One electron on the bare nuclei of C₂H₃ClS (SMILES S/C=C/Cl)

The 7 nuclei of C₂H₃ClS are fixed by this idealized Z-matrix, in bohr and degrees:
S1
C2 S1 3.25
C3 C2 2.5 S1 121
Cl4 C3 3.25 C2 123 S1 180
H5 S1 2.55 C2 99 C3 180
H6 C2 2.05 S1 118 H5 0
H7 C3 2.05 C2 125 S1 0
One nonrelativistic electron in ℝ³ has H = −½Δ − Σ Zᵢ/rᵢ in atomic units. We enclose the deepest levels of this ion, C₂H₃ClS⁴⁷⁺.

Bounds are rounded outwards (lower ones down, upper ones up). Percentages come from the printed numbers.

Near a nucleus Z, the other 6 attract by Φ + U₁ + U₂ + …, where the multipole Uₗ has the angular mean square (Mₗrˡ)²/(2l+1), so M₁ is the field. Its 1s level should be near e = −Z²/2 − Φ. Distances are shown rounded, but all sums use them unrounded.
S1: Φ = 6/3.25 + 6/5.02 + 17/8.11 + 1/2.55 + 1/4.58 + 1/5.46 ≈ 5.932, so e ≈ −133.932. The fields, 0.57 from C2, 0.26 from Cl4, 0.24 from C3, 0.15 from H5 and 2 more, combine to M₁ = 1.07; M₂ = 0.236 and M₃ = 0.073.
Cl4: Φ = 16/8.11 + 6/5.07 + 6/3.25 + 1/9.48 + 1/5.41 + 1/4.44 ≈ 5.520, so e ≈ −150.020. The fields, 0.57 from C3, 0.24 from S1, 0.23 from C2, 0.051 from H7 and 2 more, combine to M₁ = 1.11; M₂ = 0.251 and M₃ = 0.063.

Cutting space into disjoint balls and their exterior, with Neumann conditions, lowers every level. For a nucleus alone in a ball of radius d, the slopes of hydrogen's regular s and p solutions at Zd give floors, in units of Z²: Cl (d = 0.9) has its first two levels above −0.501×289 and −0.126×289; S (d = 1) has its first two levels above −0.501×256 and −0.126×256; C (d = 0.7) has no level under −0.522×36; H (d = 0.6) has no level under −2.557. In Cl4's ball the others attract by at most Σ Z/(distance − 0.9) ≈ 16/7.21 + 6/4.17 + 6/2.35 + 1/8.58 + 1/4.51 + 1/3.54, which rounds up to 6.9. The exterior's potential is harmonic, so it is lowest on some ball's surface. For each ball, here are that attraction, the floors under its first two levels, and the floor under the potential on its surface.
ball | others | first | second | surface
S1 | 7.8 | −136.1 | −40.1 | −23.8
C2 | 14.9 | −33.7 | – | −23.5
C3 | 15.0 | −33.8 | – | −23.6
Cl4 | 6.9 | −151.7 | −43.4 | −25.8
H6 (the worst H) | 14.0 | −16.6 | – | −15.7
So at most 2 levels lie under ρ = −43.4, set by Cl4's second level, and the ground energy is at least −151.7, against −1152 for the united atom. The balls tried give no ρ a full hartree above the 1s levels of C, so those aren't enclosed.

With that count, Temple's lower bound lies about σ²/(−43.4 − e) under the energy of a trial function with variance σ². A plain 1s has σ² ≈ M₁²/Z² + 9M₂²/2Z⁴ + 45M₃²/Z⁶. The factor 1 + Σ Uₗ(1/(lZ²) + r/((l+1)Z)), over l ≤ L, cancels those multipoles and gains about 9M₁²/4Z⁴ + 15M₂²/2Z⁶ + 525M₃²/8Z⁸.
S1: σ² ≈ 1.07²/256 + 0.236²/14564 + 0.073²/372827 ≈ 0.0045, and with every remainder bounded it is at most 0.0046, costing 0.0046/90.5 = 5.1×10⁻⁵. Polarizing gains 3.9×10⁻⁵ + 2.5×10⁻⁸ + 8.1×10⁻¹¹, and leaves σ² ≤ 4.2×10⁻⁶, 2.7×10⁻⁸, 1.2×10⁻⁸ for L = 1, 2, 3.
Cl4: σ² ≈ 1.11²/289 + 0.251²/18560 + 0.063²/536390 ≈ 0.0043, and with every remainder bounded it is at most 0.0043, costing 0.0043/107 = 4.0×10⁻⁵. Polarizing gains 3.3×10⁻⁵ + 2.0×10⁻⁸ + 3.7×10⁻¹¹, and leaves σ² ≤ 3.7×10⁻⁶, 1.7×10⁻⁸, 8.0×10⁻⁹ for L = 1, 2, 3.

Lehmann's method treats the 2 functions together: if (H−λ)(H−ρ) is negative on the span of m of them, m levels lie between λ and ρ. Terms between sites are bounded by Cauchy–Schwarz. This and Ritz's upper bounds take 0.2 s of interval arithmetic. The table has each level's enclosure without polarization, its widths before rounding as L grows, and the best enclosure.
level | near | L=0 | widths at L=1, 2, 3 | best | width/Φ
1 | Cl4 | [−150.019693, −150.019652] | 3×10⁻⁸, 2×10⁻¹⁰, 8×10⁻¹¹ | [−150.019685439, −150.019685438] | 2×10⁻⁸%
2 | S1 | [−133.932399, −133.932348] | 5×10⁻⁸, 3×10⁻¹⁰, 1×10⁻¹⁰ | [−133.932388615, −133.932388613] | 3×10⁻⁸%

To more digits S1's e is in [−133.9323490, −133.9323489], so level 2 lies between 3.96×10⁻⁵ and 3.98×10⁻⁵ below it. The balls' −151.7 was 1.1% too low.